A stack of four layers of electrons and holes

Fermions with the Coulomb interaction fill parallel planes, each with density 1/(πr_s²) and a neutralizing background in that plane, with no tunnelling. In Hartree units, we bound the ground-state energy per particle, ε, for d = 0.6, 1 and 2.

Layer | Height z | Charge | r_s | Flavours | Principal masses
1 | 0 | −1 | 1 | 2 | 1, 5
2 | d | −1 | 1.5 | 6 | 2
3 | 2d | −1 | 0.8 | 1 | 0.5
4 | 3d | 1 | 1.5 | 2 | 1, 5

Bounds on ε are rounded outwards (lower ones down, upper ones up). Gaps and the trial's gain come from the printed numbers.

A layer with ν flavours has kinetic energy at least t = 1/(ν m r_s²), and its Fermi sea has the exchange energy −8/(3π√ν r_s), with m the masses' geometric mean and exchange reduced by the ellipse. From above, each layer is independently a sea, a polarized sea or a crystal (a polarized determinant of Gaussians on a triangular lattice). Let x be its share of the particles.

Layer | Share x | t | Exchange | Best state | Kinetic | Potential
1 | 144/497 | 0.2236 | −0.577 | polarized | 0.4472 | −0.8157
2 | 64/497 | 0.0370 | −0.231 | polarized | 0.2222 | −0.5659
3 | 225/497 | 3.1250 | −1.06 | sea | 3.1250 | −1.0610
4 | 64/497 | 0.0994 | −0.385 | polarized | 0.1988 | −0.5438
So Σxt = 1.4971 and ε ≤ 0.739.

From below (Onsager, Lieb–Narnhofer), smear each charge of layer i, and its background, over a ball of radius Rᵢ, and let zᵢⱼ be the layers' distances. By Newton's theorem that can only lower repulsion, and leaves attraction alone if Rᵢ + Rⱼ ≤ zᵢⱼ. The smeared energy is positive, once the self-energies 3x/(5R) are added. A sheet's potential is −2πn|z|, so unsmearing the backgrounds costs xᵢ⟨|zᵢⱼ + h − h′| − zᵢⱼ⟩/r_s,j² for each ordered pair of layers, h and h′ being heights in their balls. Within a layer that's 18xR/(35r_s²). For hollow shells 3/5 and 18/35 become 1/2 and 2/3.

d = 0.6 | 1 | 2 | 3 | 4
R | 0.96 | 0.84 | 0.38 | 0.22
R/r_s | 0.96 | 0.56 | 0.48 | 0.15
self-energy | 0.1811 | 0.0920 | 0.7148 | 0.3512
own background | 0.1430 | 0.0247 | 0.1382 | 0.0065
Opposite charges about touch for 3–4 (0.38 + 0.22 ≤ 0.6). The overlap 1–2 (0.96 + 0.84 > 0.6) costs 0.0220 and 2–3 (0.84 + 0.38 > 0.6) costs 0.0086. The remaining overlap 1–3 costs less than 0.0001. So ε ≥ 1.4971 − 1.3391 − 0.3124 − 0.0307, which certifies −0.186.

d = 1 | 1 | 2 | 3 | 4
R | 1.01 | 1.07 | 0.58 | 0.42
R/r_s | 1.0 | 0.71 | 0.73 | 0.28
self-energy | 0.1721 | 0.0722 | 0.4683 | 0.1840
own background | 0.1505 | 0.0315 | 0.2110 | 0.0124
Opposite charges about touch for 3–4 (0.58 + 0.42 ≤ 1). The overlap 1–2 (1.01 + 1.07 > 1) costs 0.0083 and 2–3 (1.07 + 0.58 > 1) costs 0.0033. So ε ≥ 1.4971 − 0.8966 − 0.4054 − 0.0116, which certifies 0.183.

d = 2 | 1 | 2 | 3 | 4
R | 1.07 | 1.55 | 0.83 | 1.17
R/r_s | 1.1 | 1.0 | 1.0 | 0.78
self-energy | 0.1625 | 0.0498 | 0.3273 | 0.0660
own background | 0.1594 | 0.0456 | 0.3019 | 0.0344
Opposite charges about touch for 3–4 (0.83 + 1.17 ≤ 2). The overlap 1–2 (1.07 + 1.55 > 2) costs 0.0003. The remaining overlap 2–3 costs less than 0.0001. So ε ≥ 1.4971 − 0.6056 − 0.5413 − 0.0004, which certifies 0.349.

ε ≥ | d = 0.6 | d = 1 | d = 2
equal shells | −0.392 (R = 0.3) | 0.126 (R = 0.5) | 0.279 (R = 0.82)
unequal shells | −0.073 | 0.209 | 0.310
unequal balls | −0.186 | 0.183 | 0.349
best gap/0.758, the trial's gain over Σxt | 107% | 70% | 51%